The monomer–dimer gas on a two-dimensional net with coordination 2, 4 and 5

The infinite net has sites A to E in each cell (r₁,r₂). The bonds are A–A(0,1), A–B, A–D(−1,0), B–C, C–C(0,1), C–E, C–E(0,−1), D–D(0,1), D–E, D–E(0,−1) and their translates, where a bare letter means cell 0. Dimers cover bonds, no two sharing a site, with activity z = 1/4. Bound the pressure p = lim (ln Z)/N per site.

Bounds are rounded outwards (lower ones down, upper ones up). Gaps and percentages come from the printed numbers.

By Heilmann–Lieb the matching polynomial's roots are real, with squares x ≤ 4(5 − 1) = 16. So p is the mean of g(x) = ½ ln(1 + (1/4)x), whose derivatives alternate in sign. By Godsil, ⟨xᵏ⟩ counts closed walks of length 2k on the tree of self-avoiding paths.

From A, the paths of 1, 2, … steps number 4, 11, 34, 108, 332, and the closed walks of 2, 4, … steps 4, 4² + 2×3 + 1 + 4 = 27, 4³ + 2×4×11 + 2×3² + 1² + 4² + 34 = 221, then 2018 and 19779.
From B, the paths of 1, 2, … steps number 2, 7, 24, 72, 224, and the closed walks of 2, 4, … steps 2, 2² + 3 + 4 = 11, 2³ + 2×2×7 + 3² + 4² + 24 = 85, then 764 and 7463.
From C, the paths of 1, 2, … steps number 5, 15, 45, 140, 414, and the closed walks of 2, 4, … steps 5, 5² + 1 + 2×4 + 2×3 = 40, 5³ + 2×5×15 + 1² + 2×4² + 2×3² + 45 = 371, then 3707 and 38754.
From D, the paths of 1, 2, … steps number 5, 17, 53, 154, 426, and the closed walks of 2, 4, … steps 5, 5² + 3×3 + 2×4 = 42, 5³ + 2×5×17 + 3×3² + 2×4² + 53 = 407, then 4215 and 45336.
From E, the paths of 1, 2, … steps number 4, 16, 48, 140, 402, and the closed walks of 2, 4, … steps 4, 4² + 4×4 = 32, 4³ + 2×4×16 + 4×4² + 48 = 304, then 3112 and 33198.
With two rings of 3 bonds per cell, the mean first departs from that on the tree of all non-reversing paths at k = 3: 280 − 6×2/5 = 1388/5.

For k = 0, 1, …, the moments mₖ = ⟨xᵏ⟩ begin 1, 4, 152/5, 1388/5, 13816/5, 28906, 1561064/5, 17237086/5. The means of (16 − x)xᵏ begin 12, 168/5, 1044/5, 8392/5, 76526/5, 751416/5.

A Gauss, Radau or Lobatto rule replaces the spectrum by a few weighted nodes with the same moments up to order K, fixing none, one or both ends of x's range as nodes. The others are the roots of a polynomial that is orthogonal under the weight which vanishes at those ends. The rule integrates a Hermite interpolant of g, whose remainder has one sign, so rules with a node at 0 give lower bounds and the others upper bounds.
K = 1: Lobatto gives (3/4) g(0) + (1/4) g(16), so p ≥ 0.201.
   Gauss gives g(4), so p ≤ 0.347.
K = 2: Radau gives (9/19) g(0) + (10/19) g(38/5), so p ≥ 0.280.
   Radau gives (10/11) g(14/5) + (1/11) g(16) ≈ 0.2412 + 0.0732, so p ≤ 0.315.
K = 3: Lobatto gives (239/580) g(0) + 0.55253 g(87/14) + (97/2740) g(16) ≈ 0 + 0.25900 + 0.02849, so p ≥ 0.2874.
   Gauss, from the roots of 30x² − 325x + 388, gives 0.6749 g(1.366) + 0.32513 g(9.4672) ≈ 0.09914 + 0.19735, so p ≤ 0.2965.
K = 4: Radau, from the roots of 291x² − 4084x + 10843, gives 0.3093 g(0) + 0.4677 g(3.556) + 0.2230 g(10.48) ≈ 0 + 0.1487 + 0.1434, so p ≥ 0.2921.
   Radau, from the roots of 717x² − 6836x + 6665, gives 0.618939 g(1.10247) + 0.36723 g(8.4317) + 0.01383 g(16) ≈ 0.07533 + 0.20821 + 0.01113, so p ≤ 0.2947.
K = 5: Lobatto, from the roots of 7998x² − 102378x + 236687, gives 0.2826 g(0) + 0.451254 g(3.02834) + 0.260823 g(9.77211) + 0.005291 g(16) ≈ 0 + 0.127176 + 0.161234 + 0.004258, so p ≥ 0.29266.
   Gauss, from the roots of 33534x³ − 576366x² + 2395007x − 1367540, gives 0.49674 g(0.67693) + 0.338904 g(5.44352) + 0.1643536 g(11.06706) ≈ 0.038832 + 0.145565 + 0.108984, so p ≤ 0.29339.
K = 6: Radau, from the roots of 6770x³ − 136792x² + 770273x − 1037426, gives 0.2270 g(0) + 0.384935 g(1.96712) + 0.258665 g(6.82566) + 0.129436 g(11.4128) ≈ 0 + 0.076981 + 0.128767 + 0.087298, so p ≥ 0.29304.
   Radau, from the roots of 13379070x³ − 214698648x² + 810099879x − 403809110, gives 0.46594 g(0.58622) + 0.338659 g(4.85385) + 0.193486 g(10.6073) + 0.001919 g(16) ≈ 0.031861 + 0.134542 + 0.125304 + 0.001544, so p ≤ 0.29326.

Gaps are relative to the last row's midpoint, p ≈ 0.293, and some odd K are skipped.
K | p ≥ | p ≤ | gap/p
6 | 0.29304 | 0.29326 | 0.075%
7 | 0.293084 | 0.293145 | 0.021%
8 | 0.293115 | 0.293134 | 0.0065%
10 | 0.2931220 | 0.2931238 | 0.00061%
12 | 0.29312260 | 0.29312277 | 5.8×10⁻⁵%
These rules and 15 exact moments took 3 s. The Mayer series begins 1/2 − 19/40 + 347/480 − 1727/1280 ≈ −0.6013, with growing terms from the second on. Over a range of z, K = 8 gives:
z | p ≥ | p ≤
1/16 | 0.103114 | 0.103115
1/8 | 0.179477 | 0.179479
1/4 | 0.293115 | 0.293134
1/2 | 0.44754 | 0.44782
1 | 0.6410 | 0.6432
5/2 | 0.945 | 0.960

The covered share of the sites is ρ = ⟨zx/(1 + zx)⟩. Its derivatives in x alternate too, and the rules without the top node are Padé approximants. These are the first few.
ρ ≤ 4z/(1 + 4z) = 0.5000
ρ ≥ 20z/(5 + 38z) ≥ 0.3448
ρ ≤ (120z + 388z²)/(30 + 325z + 388z²) ≤ 0.4004
ρ ≥ (5820z + 37448z²)/(1455 + 20420z + 54215z²) ≥ 0.3815
ρ ≤ (670680z + 6430152z² + 6837700z³)/(167670 + 2881830z + 11975035z² + 6837700z³) ≤ 0.3880
K = 12 gives 0.3863795 ≤ ρ ≤ 0.3863817. The Bethe approximation, which ignores rings, gives p ≈ 0.29348, and that lies 0.12% of p above the upper bound.